Sturm sequences for six atoms in a Kerr cavity with five excitations

A boson a and a spin 3 have H = Ua†²a² + δa†a + g(a†S⁻ + aS⁺), with a†a + Sᶻ = 2. Enclose the two lowest levels E₀ and E₁ for
  (a) U = −1, δ = 1, g = 2
  (b) U = 1, δ = 1, g = 3
  (c) U = 1, δ = 4, g = 3
  (d) U = −2, δ = −3, g = 1

Bounds are rounded outwards (lower ones down, upper ones up), and square roots are rounded up. Percentages come from the rounded numbers as printed, and are rounded up.

(a) In the states with k photons, for k = 0 to 5, H is tridiagonal, and the squared element from k to k + 1 is cₖ = g²(k + 1)(5 − k)(k + 2). The diagonal is d = (0, 1, 0, −3, −8, −15), and c = (40, 96, 144, 160, 120). With √c ≤ (6.4, 9.8, 12, 12.7, 11), Gershgorin gives E₀ ≥ −31.7. Gaussian elimination writes H − E as a sum of squares, weighted by the pivots q₀ = d₀ − E and qₖ₊₁ = dₖ₊₁ − E − cₖ/qₖ. By Sylvester's law of inertia, as many are negative as there are levels below E. They are exact fractions, shown rounded:
E | pivots (rounded) | levels below E
−27 | 27.00, 26.52, 23.38, 17.84, 10.03, 0.04 | 0
−26.9 | 26.90, 26.41, 23.27, 17.71, 9.87, −0.26 | 1
−16.2 | 16.20, 14.73, 9.68, −1.67, 103.93, 0.05 | 1
−16.1 | 16.10, 14.62, 9.53, −2.01, 87.80, −0.27 | 2
So −27 < E₀ < −26.9 and −16.2 < E₁ < −16.1. E₁ − E₀ is 10.8 to within 1.0%.

(b) The diagonal is d = (0, 1, 4, 9, 16, 25), and c = (90, 216, 324, 360, 270). With √c ≤ (9.5, 14.7, 18, 19, 16.5), Gershgorin gives E₀ ≥ −28.7.
E | pivots (rounded) | levels below E
−22.7 | 22.70, 19.74, 15.76, 11.14, 6.37, 5.32 | 0
−22.6 | 22.60, 19.62, 15.59, 10.82, 5.32, −3.17 | 1
−9.6 | 9.60, 1.23, −162.73, 20.59, 8.12, 1.34 | 1
−9.5 | 9.50, 1.03, −196.96, 20.14, 7.63, −0.89 | 2
So −22.7 < E₀ < −22.6 and −9.6 < E₁ < −9.5. E₁ − E₀ is 13.1 to within 0.8%.

(c) The diagonal is d = (0, 4, 10, 18, 28, 40), and c = (90, 216, 324, 360, 270). With √c ≤ (9.5, 14.7, 18, 19, 16.5), Gershgorin gives E₀ ≥ −22.7.
E | pivots (rounded) | levels below E
−16.8 | 16.80, 15.44, 12.81, 9.51, 6.96, 17.99 | 0
−16.7 | 16.70, 15.31, 12.59, 8.97, 4.57, −2.43 | 1
−4.7 | 4.70, −10.45, 35.37, 13.54, 6.11, 0.53 | 1
−4.6 | 4.60, −10.97, 34.30, 13.15, 5.23, −7.02 | 2
So −16.8 < E₀ < −16.7 and −4.7 < E₁ < −4.6. E₁ − E₀ is 12.1 to within 0.9%.

(d) The diagonal is d = (0, −3, −10, −21, −36, −55), and c = (10, 24, 36, 40, 30). With √c ≤ (3.2, 4.9, 6, 6.4, 5.5), Gershgorin gives E₀ ≥ −60.5.
E | pivots (rounded) | levels below E
−56.6 | 56.60, 53.42, 46.15, 34.82, 19.45, 0.06 | 0
−56.5 | 56.50, 53.32, 46.05, 34.72, 19.35, −0.05 | 1
−37.1 | 37.10, 33.83, 26.39, 14.74, −1.61, 0.68 | 1
−37 | 37.00, 33.73, 26.29, 14.63, −1.73, −0.70 | 2
So −56.6 < E₀ < −56.5 and −37.1 < E₁ < −37. E₁ − E₀ is 19.5 to within 0.6%.